Bounds on the magnetization of the depleted Kondo model on the dimerized chain at n = 5/6

Spin-½ electrons move on an infinite one-dimensional lattice with sites A and B in each cell. Each site i of kind A also has a localized spin ½, labelled i′. Each cell's bonds, with the far end's cell offset in brackets, are of two types:
  α (strong): A–B, with t = 1
  β (weak): B–A(1), with t = 0.7
Each site has two bonds.

  H = −Σ_bonds t T_ij + Σ_sites J_K S_i·S_i′,

with T_ij = Σ_σ (c†_iσ c_jσ + h.c.), n_i = n_i↑ + n_i↓ and S_i the spin at i. Here J_K = 4 on A; J_K = 0 on B. There are n = 5/6 electrons per site, or 5/3 per cell. Let m be twice the total Sᶻ per site, and e(m) the lowest energy per site at that m. How large can m be in a ground state, with and without a field term −b m?

Bounds are rounded outwards (lower ones down, upper ones up), the lines' intercepts down and trial values Φ up. Percentages come from the printed numbers, and the percentage of saturation is rounded up.

Lower bounds come from Anderson's argument. In a symmetry-averaged state equivalent terms have equal means, so one cell of H − μ Σ n_i − 2bSᶻ has the same mean as any cluster operator h with the same total coefficient for each type of term. That mean is at least the lowest level of h over all particle numbers. The coefficients are optimized on the sites A0 B0 A1, and then on A0 B0 A1 B1 A2, there with T_ij and S_i·S_j allowed on further pairs, in 2 s a point. Sites are named by position, so B1 is site B of cell 1. Upper bounds are from matrix-product states of bond dimension up to 56. The gap between the two is given relative to the energy 0.2717 that the lowest trial state gains over uncorrelated sites, filled at random so as to minimize just the on-site terms. These have energy −1.5000.

At m = 1/3, with sites numbered from 1 as listed, the coefficients on three sites, at μ = −1.28 and b = 1.08, round to
  h = −T_12 − 0.7 T_23 + 2.39 S_1·S_1′ + 1.61 S_3·S_3′ + 0.77 n_1 + 0.51 n_3 + 1.28 n_2 − 1.32 Sᶻ_1 − 0.84 Sᶻ_3 − 1.28 Sᶻ_1′ − 0.88 Sᶻ_3′ − 2.16 Sᶻ_2.
With 0, 1, 2, … electrons the lowest levels are about −1.08, −1.90, −2.346, −2.344, −1.07, 1.02, 4.04. The proved minimum gives e ≥ [−2.3464 − 1.28 × 5/3 + 1.08 × 2/3]/2 ≥ −1.8799. A separate certificate, not shown, has less rounded coefficients, and its own minimum over all particle numbers gives −1.8790.

At m = 7/6, the coefficients on three sites, at μ = −0.234 and b = 2.506, round to
  h = −T_12 − 0.7 T_23 + 2.194 S_1·S_1′ + 1.806 S_3·S_3′ + 0.123 n_1 + 0.111 n_3 + 0.234 n_2 − 2.845 Sᶻ_1 − 2.167 Sᶻ_3 − 2.749 Sᶻ_1′ − 2.263 Sᶻ_3′ − 5.012 Sᶻ_2.
The levels are about −2.51, −5.44, −6.050, −6.050, −5.77, −4.92, −1.57. The proved minimum gives e ≥ [−6.0505 − 0.234 × 5/3 + 2.506 × 7/3]/2 ≥ −0.2966.

The table's other lower bounds, including all those on 5 sites, come from separate certificates that are not shown. Unless stated otherwise, what follows uses the better lower bound in each row. Full polarization is m = 4/3. Each certificate holds at every m, as a line of slope b below e(m).
m | lower bound, 3 sites | lower bound, 5 sites | upper bound | gap | the better bound's line
0 | −1.9578 | −1.7834 | −1.7714 | 4.4% | −1.7834
1/3 | −1.8790 | −1.7818 | −1.7717 | 3.7% | −1.8038 + 0.066m
2/3 | −1.3989 | −1.3717 | −1.3536 | 6.7% | −2.7071 + 2.003m
5/6 | −1.0490 | −1.0215 | −0.9984 | 8.5% | −2.7899 + 2.122m
1 | −0.6905 | −0.6606 | −0.6354 | 9.3% | −2.9616 + 2.301m
7/6 | −0.2966 | −0.2743 | −0.2574 | 6.2% | −2.9938 + 2.331m
4/3 | 0.1213 | 0.1213 | 0.1332 | 4.4% | –
At full polarization any large enough b will do, so no line is listed.

Without a field, no line may lie above a trial energy at the ground state's m. Here the state with m = 1/3 reaches −1.7717, so m ≤ (−1.7717 + 2.7071)/2.003 ≤ 0.47. That is 36% of saturation at most. By convexity and spin reversal e(0) is the minimum, so full polarization costs at least 0.1213 + 1.7717 = 1.893 and at most 0.1332 + 1.7834 = 1.9166 per site. To beat the state with m = 7/6, saturation needs b ≥ (0.1213 + 0.2574)/(1/6) ≥ 2.272.

In a field, m minimizes e − bm. A line a + sm and a trial value Φ of e − bm then require a + (s − b)m ≤ Φ.
  At b = 0.5 the state with m = 1/3 reaches −1.9383, so m ≥ (−1.9383 + 1.8038)/(0.066 − 0.5) ≥ 0.30 and m ≤ (−1.9383 + 2.7071)/(2.003 − 0.5) ≤ 0.52.
  At b = 0.9 the state with m = 1/3 reaches −2.0717, so m ≥ (−2.0717 + 1.8038)/(0.066 − 0.9) ≥ 0.32 and m ≤ (−2.0717 + 2.7071)/(2.003 − 0.9) ≤ 0.58.
  At b = 1.4 the state with m = 2/3 reaches −2.2869, so m ≥ (−2.2869 + 1.8038)/(0.066 − 1.4) ≥ 0.36 and m ≤ (−2.2869 + 2.7899)/(2.122 − 1.4) ≤ 0.70.
  At b = 1.9 the state with m = 2/3 reaches −2.6202, so m ≥ (−2.6202 + 1.8038)/(0.066 − 1.9) ≥ 0.44 and m ≤ (−2.6202 + 2.7899)/(2.122 − 1.9) ≤ 0.77.

Convexity also brackets the field that holds a given m between chords (lower limits under 0.01 are left out):
  m = 1/3: b ≤ (−1.3536 + 1.7818)/(1/3) ≤ 1.29
  m = 2/3: b ≥ (−1.3717 + 1.7717)/(1/3) ≥ 1.20 and b ≤ (−0.6354 + 1.3717)/(1/3) ≤ 2.21
  m = 5/6: b ≥ (−1.0215 + 1.3536)/(1/6) ≥ 1.99 and b ≤ (−0.2574 + 1.0215)/(1/3) ≤ 2.30
  m = 1: b ≥ (−0.6606 + 1.3536)/(1/3) ≥ 2.07 and b ≤ (0.1332 + 0.6606)/(1/3) ≤ 2.39
  m = 7/6: b ≥ (−0.2743 + 0.9984)/(1/3) ≥ 2.17 and b ≤ (0.1332 + 0.2743)/(1/6) ≤ 2.45